Thermal correlation of the spin-½ XY antiferromagnet on the prismatic pentagonal lattice with two types of bond at T = 8

The infinite prismatic pentagonal lattice has sites A, B and C in each cell (x,y). With a bare letter meaning cell 0, the bonds of type 1 are the translates of A–B, A–B(−1,0), A–C(0,−1) and B–C; those of type 2 are the translates of C–C(1,0). Each site has Pauli matrices X, Y, Z, and H is the sum of XᵢXⱼ + YᵢYⱼ over bonds of type 1 and (1/2) XᵢXⱼ + (1/2) YᵢYⱼ over bonds of type 2. Bound ⟨X₁X₂⟩, where spin 1 is on A and spin 2 is on B, in any equilibrium state at temperature T = 8 that has all of H's symmetries.

Bounds are rounded outwards (lower ones down, upper ones up), unless marked "about". Gaps come from the printed numbers.

In equilibrium no local operator a can lower the free energy, which gives the energy–entropy balance ⟨a†[H,a]⟩/T ≥ ⟨a†a⟩ ln(⟨a†a⟩/⟨aa†⟩). The right side is convex, and so at least its tangent (1 + t)⟨a†a⟩ − c⟨aa†⟩ whenever c ≥ eᵗ.

Number the nearby sites 3 = B(−1,0), 4 = C(0,−1), 5 = A(1,0), 6 = C. Then [H, X₁] = −2iZ₁Y₂ − 2iZ₁Y₃ − 2iZ₁Y₄ and [H, Z₁] = −2iY₁X₂ + 2iX₁Y₂ − 2iY₁X₃ + 2iX₁Y₃ − 2iY₁X₄ + 2iX₁Y₄, and so on. Symmetry, with complex conjugation, reduces the averages needed below to m₁ = ⟨X₁X₂⟩, m₂ = ⟨Z₁Z₂⟩, m₃ = ⟨X₁X₄⟩, m₄ = ⟨X₂X₃⟩ and m₅ = ⟨X₂X₄⟩. Each inequality is scaled to whole numbers.

For a lower bound:
a = X₂ − X₁ − iY₁Z₂ + iZ₁Y₂ has ⟨a†a⟩ = 4 − 8m₁ − 4m₂, ⟨aa†⟩ = 4 + 4m₂ and ⟨a†[H,a]⟩ = 8 − 32m₁ − 8m₂ − 16m₃ + 16m₄ + 16m₅, and with t = 1, c = 11/4 gives 2 + 6m₁ + 9m₂ − m₃ + m₄ + m₅ ≥ 0.
a = Z₂ − iX₁Y₂ + iY₁X₂ − Z₁ has ⟨a†a⟩ = 4 − 8m₁ − 4m₂, ⟨aa†⟩ = 4 + 8m₁ − 4m₂ and ⟨a†[H,a]⟩ = 16 − 48m₁ − 16m₂ − 16m₃ + 16m₄ + 16m₅, and with t = 1, c = 11/4 gives 5 + 32m₁ − 5m₂ − 2m₃ + 2m₄ + 2m₅ ≥ 0.
The positive operator (1 − X₂X₄)(1 + X₁X₄) gives 1 − m₁ + m₃ − m₅ ≥ 0.
Added with weights 1, 2, 5, these make 17 + 65m₁ − m₂ + 5m₄ ≥ 0. As no m exceeds 1 in size, m₁ ≥ −23/65, about −0.354.

For an upper bound:
a = X₁X₂ + Y₁Y₂ + Z₁Z₂ has ⟨a†a⟩ = 3 − 4m₁ − 2m₂, ⟨aa†⟩ = 3 − 4m₁ − 2m₂ and ⟨a†[H,a]⟩ = −16m₁ − 16m₃ + 16m₄ + 16m₅, and with t = 0, c = 1 gives −m₁ − m₃ + m₄ + m₅ ≥ 0.
a = X₂ − X₁ + iY₁Z₂ − iZ₁Y₂ has ⟨a†a⟩ = 4 + 4m₂, ⟨aa†⟩ = 4 − 8m₁ − 4m₂ and ⟨a†[H,a]⟩ = −8 − 16m₁ − 8m₂ − 16m₃, and with t = 1/4, c = 9/7 gives −3 − 43m₁ − 39m₂ − 7m₃ ≥ 0.
a = Z₂ + iX₁Y₂ − iY₁X₂ − Z₁ has ⟨a†a⟩ = 4 + 8m₁ − 4m₂, ⟨aa†⟩ = 4 − 8m₁ − 4m₂ and ⟨a†[H,a]⟩ = −16 − 48m₁ + 16m₂ − 16m₃ − 16m₄ − 16m₅, and with t = 1/4, c = 9/7 gives −13 − 184m₁ + 13m₂ − 14m₃ − 14m₄ − 14m₅ ≥ 0.
Added with weights 35, 1, 3, these make −42 − 630m₁ − 84m₃ − 7m₄ − 7m₅ ≥ 0. As no m exceeds 1 in size, m₁ ≤ 4/45, about 0.089.

Imposing this for every a on k connected sites, at 12 equally spaced t up to ±0.6875, with stationarity and positive density matrices on k + 1 sites, is a semidefinite program. Gaps are relative to the size of a 14-site cluster's uncertified −0.12.
k | shapes of k sites | unknown averages | m₁ ≥ | m₁ ≤ | gap | time
1 | 2 | 6 | −1.000 | 0.502 | 1252% | 0.09 s
2 | 3 | 16 | −0.200 | −0.060 | 117% | 0.2 s
3 | 5 | 154 | −0.167 | −0.087 | 67% | 2 s

At k = 3, the range is [−0.708, 0.708] without the balance inequalities, [−0.391, −0.084] with only the negative t, [−0.168, −0.075] with only the positive t, and [−0.172, −0.086] with four t up to ±0.5625. Leaving out stationarity changes neither end by as much as 0.001. At other temperatures, with the t spaced to suit, it is [−0.034, −0.029] at T = 32, [−0.072, −0.053] at T = 16, [−0.407, −0.106] at T = 4 and [−0.659, −0.071] at T = 2.